Quantum Max Cut on a graph with 6 vertices and 6 edges

On 6 qubits, hᵢⱼ = (1 − SWAPᵢⱼ)/2 projects on a singlet. Bound the top eigenvalue λ of Σ hᵢⱼ over the 6 edges 1–2, 2–3, 2–4, 3–4, 4–5, 4–6.

Bounds are rounded outwards (lower ones down, upper ones up). Percentages come from the printed bounds, and the share of λ that the matching achieves is rounded down.

Any state's score bounds λ from below. A maximum cut, {1,3,5,6} | {2,4}, misses 2–4, and scores 5/2 as a product state. Singlets on the matching 2–3, 4–6 leave 1/4 on the other edges, and score 2 + 4/4 = 3.

From above, a star of d edges has Σh ≤ (d+1)/2, so the positive parts of 2⟨h⟩ − 1 form a fractional matching. Its dual, yᵢ + yⱼ ≥ 1 with y = 1 on {2,4} (0 elsewhere), gives λ ≤ (6 + 2)/2 = 4.

Squares of Hermitian operators are nonnegative, and expand by h² = h and {hᵢⱼ, hᵢₖ} = (hᵢⱼ + hᵢₖ − hⱼₖ)/2.
  (4 − 3h₁₂ − 2h₂₃ − h₂₄)² = 16 − 10.5h₁₂ − 8h₂₃ − 4.5h₂₄ − 3h₁₃ − 1.5h₁₄ − h₃₄, weight 12
  (6 − h₂₄ − 2h₃₄ − 3(h₄₅ + h₄₆))² = 36 − 7h₂₄ − 13h₃₄ − 18(h₄₅ + h₄₆) − h₂₃ − 1.5(h₂₅ + h₂₆) − 3(h₃₅ + h₃₆) − 4.5h₅₆, weight 7
  (3 − 2(h₂₃ + h₂₄ + h₃₄))² = 9 − 6(h₂₃ + h₂₄ + h₃₄), weight 4
The weighted sum is ≥ 0, with constant 12×16 + 7×36 + 4×9 = 480. Dropping non-edges, each coefficient of −h should reach 127:
  1–2: 12×10.5 = 126, short by 1
  2–3: 12×8 + 7×1 + 4×6 = 127
  2–4: 12×4.5 + 7×7 + 4×6 = 127
  3–4: 12×1 + 7×13 + 4×6 = 127
  4–5, 4–6: 7×18 = 126, short by 1 each
Since h ≤ 1, λ ≤ (480 + 3)/127 < 3.8032.

Diagonalization certifies 3.62885 ≤ λ ≤ 3.62886. Measured from the lower end, the stars are 10% off and these squares 4.8%. At level k of a hierarchy, a semidefinite program finds the best sum of squares of degree-k polynomials in Paulis or swaps:
  Pauli level 1 (11 moments): λ ≤ 4.8751, 34% off
  swap level 1 (38 moments): λ ≤ 3.6449, 0.44% off
  Pauli level 2 (38 moments): λ ≤ 3.6317, 0.079% off
  swap level 2 (47 moments, 0.2 s): λ ≤ 3.62886, <0.001% off

Uncertified ⟨h⟩ at swap level 1 (in brackets, the top eigenstate), for one edge of each symmetry class: 0.88 (0.89) on 1–2, 0.53 (0.54) on 2–3, 0.31 (0.29) on 2–4, 0.51 (0.50) on 3–4, 0.70 (0.71) on 4–5.

Total spin 3 scores 0. For each lower total spin S, the top eigenvalue, and its bound from swap level 1 with ⟨hS²⟩ = S(S+1)⟨h⟩ imposed:
  S = 2, irrep [5,1], dimension 6 − 1 = 5: x/2 ≈ 2.554, where x⁴ − 11x³ + 39x² − 49x + 18 = 0; bound 2.554
  S = 1, irrep [4,2], dimension 15 − 6 = 9: 3.629; bound 3.634
  S = 0, irrep [3,3], dimension 20 − 15 = 5: x/2 ≈ 3.452, where x³ − 14x² + 60x − 76 = 0; bound 3.452
Only S = 1 has a bound reaching λ.

By the printed squares alone, the matching achieves 3/3.8032 ≥ 78.8% of λ.